A Delsarte–Yudin test of orthogonal simplices with 3, 5 and 6 vertices as a ground state of −r on S¹⁰

N = 14 classical particles lie on the unit sphere in ℝ¹¹, and r is the chord between two. The energy E sums −r over all 91 pairs, and E₀ is its minimum. The candidate is the vertices of regular simplices of 3, 5 and 6 points, centred at 0 in mutually orthogonal subspaces.

Bounds are rounded outwards (lower ones down, upper ones up). Unlike other decimals, differences from a bound (also as percentages) use its printed value, and shares of the slack are rounded so that they add up.

The simplices contain 3 pairs with inner product −1/2, 10 pairs with inner product −1/4 and 15 pairs with inner product −1/5, and the other 63 pairs are orthogonal.

With t = x·y = 1 − r²/2, a pair has f(t) = −(2 − 2t)^(1/2). The zonal polynomials of S¹⁰ are P₁ = t, P₂ = (11t² − 1)/10, P₃ = (13t³ − 3t)/10, … Decimals are calculated from unrounded values, and then rounded.
t | partners n (mean) | f | P₂ | P₃
−1/2 | 3/7 | −1.73205081 | 7/40 | −1/80
−1/4 | 10/7 | −1.58113883 | −1/32 | 7/128
−1/5 | 15/7 | −1.54919334 | −7/125 | 31/625
0 | 9 | −1.41421356 | −1/10 | 0
So E/N = ½ Σ n f = −9.5243497. The candidate's structure factors S_k = 1 + Σ n P_k are S₁ = 0, S₂ = 29/2800, S₃ = 66027/56000, so it's a 1-design. Any configuration's S_k are sums of squares, and for h = Σ c_k P_k,
2E/N = 14c₀ − h(1) + Σ n (f − h) + Σ_(k≥1) c_k S_k.
A bound needs h ≤ f and c₁, c₂, … ≥ 0.

Interpolating f at its own −1/2, −1/2, −1/4, −1/4, −1/5, −1/5, 0, 0 gives Newton coefficients −1.73205081, 0.577350269, 0.105190563, 0.0401597015, 0.0200844553, 0.0114062929, 0.00803876308, 0.00603290587, and h = −1.39686128 + 0.730405974 P₁ + 0.183688417 P₂ + 0.0854851613 P₃ + 0.0430775667 P₄ + 0.0195179503 P₅ + 0.00676205521 P₆ + 0.00149421817 P₇. It proves E₀/N ≥ −9.61482, and misses the candidate by (c₂S₂ + c₃S₃ + c₄S₄ + c₅S₅ + c₆S₆ + c₇S₇)/2 ≈ 0.0905.

In an ideal 2-design, the 13 partners would have Σt = −1, Σt² = 3/11. Radau quadrature puts them at −1 and the root of 33t + 2, with weights 0.23, 12.77. The divided differences of f at −1, −2/33, −2/33 are
order 0: −2, −1.45643816, −1.45643816
order 1: 0.578630343, 0.686606562
order 2: 0.114942427
Newton's products expand as
t + 1 = 1 + P₁
(t + 1)(t + 2/33) = 5/33 + (35/33) P₁ + (10/11) P₂
So h = −1.40395414 + 0.700538978 P₁ + 0.104493115 P₂. The slack f − h = (t + 1)(t + 2/33)² f⁽³⁾(ξ)/6 is nonnegative, like every derivative of f. Hence E₀/N ≥ (14c₀ − h(1))/2 ≈ (14 × (−1.40395414) − (−0.598922))/2, and
−9.52822 ≤ E₀/N ≤ −9.52434.

These bounds differ by 0.00388, which is 0.87% of the 0.446 saved over random positions. Of the slack, 21.5% comes from t = −1/2, 22.4% from t = −1/4, 20.0% from t = −1/5, 22.1% from t = 0 and 14.0% from S₂. The candidate is not a ground state: numerical descent reaches a verified E/N ≤ −9.52461, which is below the candidate's E/N by 0.00026, or 6.7% of the gap. So −9.52822 ≤ E₀/N ≤ −9.52461.

Lower degrees give −9.540 (degree 1, contacts at −0.077).